Eleven impenetrable particles of unequal masses

Point particles of masses 3, 6, 2, 6, 3, 4, 6, 2, 3, 6 and 6 keep that order in a hard box of length 1. H = −Σ(1/mᵢ)∂ᵢ², and ψ vanishes at every contact, so this is a billiard in an 11-simplex. Bound its ground energy E, in units of π².

Bounds are rounded outwards (lower ones down, upper ones up). Percentages come from the printed bounds.

Equal masses m are free fermions with E = 506/m, and adding mass lowers E, so 253/3 ≤ E ≤ 253.

Let s₀, …, s₁₁ be the gaps. Their product φ is positive, and its local energy Hφ/φ, whose minimum is a lower bound (Barta), is 2/(3s₀s₁) + 1/(3s₁s₂) + 1/(s₂s₃) + 1/(3s₃s₄) + 2/(3s₄s₅) + 1/(2s₅s₆) + 1/(3s₆s₇) + 1/(s₇s₈) + 2/(3s₈s₉) + 1/(3s₉s₁₀) + 1/(3s₁₀s₁₁). Apply AM–GM with the weights (8, 3, 8, 3, 6, 5, 4, 7, 6, 4, 6)/60. The resulting monomial is least at s = (8, 11, 11, 11, 9, 11, 9, 11, 13, 10, 10, 6)/120, so π²E ≥ 8×60³/(6⁶·8⁸·9¹⁸·10²⁰·11⁵⁵·13¹³·14⁷·16⁸·18¹⁸·20⁵·24¹⁶·36⁶)^(1/60), or E ≥ 84.42.

Dropping the kinetic energy of every (k + 1)-th particle turns it into a wall that may stand anywhere. A block between walls costs e/length², and by Hölder the blocks together cost at least (Σ∛e)³. Unequal blocks are triangles and tetrahedra, certified by finite elements. Their e and all cube roots are rounded down.

k | frozen particles | blocks' masses and e | cost
1 | 1, 3, 5, 7, 9, 11 | (6) 1/6; (6) 1/6; (4) 1/4; (2) 1/2; (6) 1/6 | (0.550 + 0.550 + 0.629 + 0.793 + 0.550)³ ≥ 28.99
1 | 2, 4, 6, 8, 10 | (3) 1/3; (2) 1/2; (3) 1/3; (6) 1/6; (3) 1/3; (6) 1/6 | (0.693 + 0.793 + 0.693 + 0.550 + 0.693 + 0.550)³ ≥ 62.66
2 | 1, 4, 7, 10 | (6, 2) 1.555; (3, 4) 1.450; (2, 3) 2.062; (6) 1/6 | (1.158 + 1.131 + 1.272 + 0.550)³ ≥ 69.47
2 | 2, 5, 8, 11 | (3) 1/3; (2, 6) 1.555; (4, 6) 1.031; (3, 6) 1.214 | (0.693 + 1.158 + 1.010 + 1.066)³ ≥ 60.55
2 | 3, 6, 9 | (3, 6) 1.214; (6, 3) 1.214; (6, 2) 1.555; (6, 6) 5/6 | (1.066 + 1.066 + 1.158 + 0.941)³ ≥ 75.74
3 | 1, 5, 9 | (6, 2, 6) 3.514; (4, 6, 2) 4.173; (6, 6) 5/6 | (1.520 + 1.609 + 0.941)³ ≥ 67.41
3 | 2, 6, 10 | (3) 1/3; (2, 6, 3) 4.622; (6, 2, 3) 4.358; (6) 1/6 | (0.693 + 1.665 + 1.633 + 0.550)³ ≥ 93.63
3 | 3, 7, 11 | (3, 6) 1.214; (6, 3, 4) 3.381; (2, 3, 6) 4.415 | (1.066 + 1.500 + 1.640)³ ≥ 74.40
3 | 4, 8 | (3, 6, 2) 4.622; (3, 4, 6) 3.419; (3, 6, 6) 3.054 | (1.665 + 1.506 + 1.450)³ ≥ 98.67

Each particle moves in k of its k + 1 rows, so E ≥ 28.99 + 62.66 ≥ 91.65, E ≥ (69.47 + 60.55 + 75.74)/2 ≥ 102.8 and E ≥ (67.41 + 93.63 + 74.40 + 98.67)/3 ≥ 111.3. From above, try Πsᵃ, with a power a for each gap.

gap | adjacent Σ1/m | a | Σ(1/m)/(2a − 1) | mean s
s₀ | 1/3 | 5/4 | 2/9 | 3.5/46 = 0.076
s₁ | 1/3 + 1/6 = 1/2 | 3/2 | 1/4 | 4/46 = 0.087
s₂ | 1/6 + 1/2 = 2/3 | 3/2 | 1/3 | 4/46 = 0.087
s₃ | 1/2 + 1/6 = 2/3 | 3/2 | 1/3 | 4/46 = 0.087
s₄ | 1/6 + 1/3 = 1/2 | 3/2 | 1/4 | 4/46 = 0.087
s₅ | 1/3 + 1/4 = 7/12 | 3/2 | 7/24 | 4/46 = 0.087
s₆ | 1/4 + 1/6 = 5/12 | 5/4 | 5/18 | 3.5/46 = 0.076
s₇ | 1/6 + 1/2 = 2/3 | 3/2 | 1/3 | 4/46 = 0.087
s₈ | 1/2 + 1/3 = 5/6 | 7/4 | 1/3 | 4.5/46 = 0.098
s₉ | 1/3 + 1/6 = 1/2 | 3/2 | 1/4 | 4/46 = 0.087
s₁₀ | 1/6 + 1/6 = 1/3 | 5/4 | 2/9 | 3.5/46 = 0.076
s₁₁ | 1/6 | 1 | 1/6 | 3/46 = 0.065

With Σ(2a + 1) = 46 and the fourth column's sum, Dirichlet's integral gives π²E ≤ 45×44×(235/72)/4. A polynomial factor improves on it:

degree | terms | E ≤ | excess over 111.3 | time
0 | 1 | 163.7 | 47% | 8 ms
1 | 12 | 162.3 | 46% | 9 ms
2 | 78 | 149.8 | 35% | 20 ms
3 | 364 | 146.4 | 32% | 0.4 s

So 111.3 ≤ E ≤ 146.4, where the lower bound is that of k = 3. The last trial state has the mean gaps (0.072, 0.084, 0.092, 0.092, 0.085, 0.088, 0.079, 0.092, 0.100, 0.084, 0.073, 0.059).